Casimir bounds for Cr₁₀Ni₄ as a polyhedron of 4 triangles, 4 pentagons and 2 hexagons

Sites 1, 2, 5, 6, 7, 9, 10, 11, 12, 14 are Cr³⁺ (s = 3/2); sites 3, 4, 8, 13 are Ni²⁺ (s = 1). H = Σ J Sᵢ·Sⱼ over 22 bonds (model values, cm⁻¹):
J = 16 on 1–2, 1–10, 2–7, 5–6, 6–7, 6–14, 9–10, 10–11, 11–12, 12–14
J = −4 on 1–3, 2–3, 3–4, 3–5, 4–5, 4–11, 7–8, 8–9, 8–13, 9–13, 12–13, 13–14
Bound E₀, the lowest of its 8.5×10⁷ energies, by splitting H into solvable pieces.

Bounds, including those in the coupled state's steps, are rounded outwards (lower ones down, upper ones up). Gaps, the slack and its shares come from the printed numbers.

If H is a sum of pieces, E₀ is at least the sum of their lowest eigenvalues. S(A) sums the spins on the sites A, so S(A)² = Σ s(s+1) + 2Σ Sᵢ·Sⱼ. Two such spins of sizes a and b, coupled to c (written a ⊗ b → c), have S(A)·S(B) = [c(c+1) − a(a+1) − b(b+1)]/2. Images are under (1 14)(2 12)(3 13)(4 8)(5 9)(6 10)(7 11).

Minimizing each bond, E₀ ≥ −10×16×(3/2)×(3/2 + 1) − 10×4×1×(3/2) − 2×4×1×1 = −668. That would need S₆·S(5,7,14) = −3×3.75 = −11.25, below its minimum −8.25.

A star is a site with some of its neighbours. A linear program shares the couplings among stars:
  16 S₆·S(5,7,14) ≥ −16×(3/2)×(9/2 + 1) = −132; likewise S₁₀·S(1,9,11)
  16 S₂·S(1,7) ≥ −16×(3/2)×(3 + 1) = −96; likewise S₁₂·S(11,14)
  −4 S₁·S₃ ≥ −4×(3/2)×1 = −6; likewise S₁₃·S₁₄
  −4 S₂·S₃ ≥ −4×(3/2)×1 = −6; likewise S₁₂·S₁₃
  −4 S₃·S₄ ≥ −4×1×1 = −4; likewise S₈·S₁₃
  −4 S₃·S₅ ≥ −4×1×(3/2) = −6; likewise S₉·S₁₃
  −4 S₄·S₅ ≥ −4×1×(3/2) = −6; likewise S₈·S₉
  −4 S₄·S₁₁ ≥ −4×1×(3/2) = −6; likewise S₇·S₈
So E₀ ≥ −2×132 − 2×96 − 2×6 − 2×6 − 2×4 − 2×6 − 2×6 − 2×6 = −524. Triangles such as S(1,2,3)² gain nothing.

S(A)², S(B)² and S(A)·S(B) commute, so mixed pieces are solvable too, bonded or not:
  16 S₆·S(5,7,14) ≥ −16×(3/2)×(9/2 + 1) = −132; likewise S₁₀·S(1,9,11)
  14 S₂·S(1,7) ≥ −14×(3/2)×(3 + 1) = −84; likewise S₁₂·S(11,14)
  −4 S₃·S(1,2) + S(1,2)² is least at 1 ⊗ 2 → 3: −4×2 + 6 = −2 [2 images]
  2 S₂·S₇ ≥ −2×(3/2)×(3/2 + 1) = −7.5; likewise S₁₁·S₁₂
  −4 S₃·S₄ ≥ −4×1×1 = −4; likewise S₈·S₁₃
  −4 S₃·S₅ ≥ −4×1×(3/2) = −6; likewise S₉·S₁₃
  −4 S₄·S₅ ≥ −4×1×(3/2) = −6; likewise S₈·S₉
  −4 S₄·S₁₁ ≥ −4×1×(3/2) = −6; likewise S₇·S₈
Pairs in several pieces get their full J: 14 + 2 = 16 on 1–2, 2–7 (and pairs equivalent by symmetry). Subtract the squares' s(s+1) terms, 4×3.75 = 15. So E₀ ≥ −2×132 − 2×84 − 2×2 − 2×7.5 − 2×4 − 2×6 − 2×6 − 2×6 − 15 = −510.

Any state's mean energy bounds E₀ from above. A collinear state with 2, 6, 10, 12 down frustrates 2–3, 12–13 and gives −10×36 − 8×6 − 2×4 + 2×6 = −404. In a coupled state Sᵢ acts as gᵢS(A) (projection theorem), with g = 1 at first. Joining A to B adds the energy K times the product S(A)·S(B), where K = Σ J gᵢgⱼ over the bonds between them:
  Align S(3,4,8,13) to 4: g = 1/4, inner bonds −2×4×1 = −8.
  Align S(5,7,14) to 9/2: g = 1/3.
  S(5,7,14) with S₆, 9/2 ⊗ 3/2 → 3: product (12 − 24.75 − 3.75)/2 = −8.25, K = 3×16×(1/3) = 16, energy −132; g scales by (24.75 − 8.25)/12 = 11/8 and −3/8.
  S₁ with S(5,6,7,14), 3/2 ⊗ 3 → 9/2: product (24.75 − 3.75 − 12)/2 = 4.5, K = 0, energy 0; g scales by (3.75 + 4.5)/24.75 = 1/3 and 2/3.
  S(1,5,6,7,14) with S₂, 9/2 ⊗ 3/2 → 3: product (12 − 24.75 − 3.75)/2 = −8.25, K = 16×(1/3) + 16×(11/36) = 92/9, energy −253/3; g scales by (24.75 − 8.25)/12 = 11/8 and −3/8.
  S(1,2,5,6,7,14) with S₁₁, 3 ⊗ 3/2 → 9/2: product (24.75 − 12 − 3.75)/2 = 4.5, K = 0, energy 0; g scales by (12 + 4.5)/24.75 = 2/3 and 1/3.
  S(1,2,5,6,7,11,14) with S₁₂, 9/2 ⊗ 3/2 → 3: product (12 − 24.75 − 3.75)/2 = −8.25, K = 16×(1/3) + 16×(121/432) = 265/27, energy −2915/36; g scales by (24.75 − 8.25)/12 = 11/8 and −3/8.
  S(1,2,5,6,7,11,12,14) with S₉, 3 ⊗ 3/2 → 9/2: product (24.75 − 12 − 3.75)/2 = 4.5, K = 0, energy 0; g scales by (12 + 4.5)/24.75 = 2/3 and 1/3.
  S(1,2,5,6,7,9,11,12,14) with S₁₀, 9/2 ⊗ 3/2 → 3: product (12 − 24.75 − 3.75)/2 = −8.25, K = 16×(121/432) + 16×(1/3) + 16×(11/36) = 397/27, energy −4367/36; g scales by (24.75 − 8.25)/12 = 11/8 and −3/8.
  S(1,2,5,6,7,9,10,11,12,14) with S(3,4,8,13), 3 ⊗ 4 → 7: product (56 − 12 − 20)/2 = 12, K = −4×(1/4)×(1331/3456) − 4×(−121/384)×(1/4) − 4×4×(1/4)×(14641/41472) − 2×4×(1/4)×(11/24) − 4×(1/4)×(121/288) − 4×(−11/32)×(1/4) < −2.4752, energy < −29.70.
So E₀ ≤ −8 − 132 − 253/3 − 2915/36 − 4367/36 − 29.70 < −456.31, with S = 7.

method | certified E₀ | relative gap to −479.83
22 bonds | ≥ −668.00 | 39%
+ 70 stars | ≥ −524.00 | 9.2%
+ 4 triangles | ≥ −524.00 | 9.2%
16 pieces as above | ≥ −510.00 | 6.3%
best mixed pieces found on pairs, ≤ 6 connected sites, stars or bicliques (2 s) | ≥ −503.83 | 5.0%
SDP, ⟨O†O⟩ ≥ 0 for O linear in the spins (49 moments, <0.1 s) | ≥ −681.73 | 42%
SDP, O quadratic (2177 moments, 6 s) | ≥ −482.25 | 0.50%
collinear | ≤ −404.00 | 16%
coupled | ≤ −456.31 | 4.9%
matrix-product state (80 multiplets kept, S = 7, 2 s) | ≤ −479.83 | 0

Uncertified ⟨Sᵢ·Sⱼ⟩, averaged over images, in the matrix-product state (coupled state in brackets): −2.86 (−2.53) on 1–2, 1.16 (1.11) on 1–3, −2.58 (−2.53) on 1–10, −0.97 (−0.99) on 2–3, −2.87 (−2.64) on 2–7, 0.99 (1.00) on 3–4, 1.36 (1.22) on 3–5, 1.40 (1.22) on 4–5, 1.28 (1.16) on 4–11, −2.81 (−2.75) on 5–6, −2.57 (−2.64) on 6–7. The last split's slack, −479.83 + 510 = 30.17, divides among its pieces by how far their means in that state (from unrounded correlations) exceed their minima:
piece | mean | minimum | share with images
16 S₆·S(5,7,14) | −127.24 | −132 | 32%
14 S₂·S(1,7) | −80.3 | −84 | 25%
−4 S₃·S(1,2) + S(1,2)² | 1.0 | −2 | 20%
2 S₂·S₇ | −5.75 | −7.5 | 12%
−4 S₄·S₁₁ | −5.12 | −6 | 6%
−4 S₃·S₅ | −5.44 | −6 | 4%
−4 S₄·S₅ | −5.60 | −6 | 3%
−4 S₃·S₄ | −3.97 | −4 | <0.5%
Rounding makes the shares total 102%.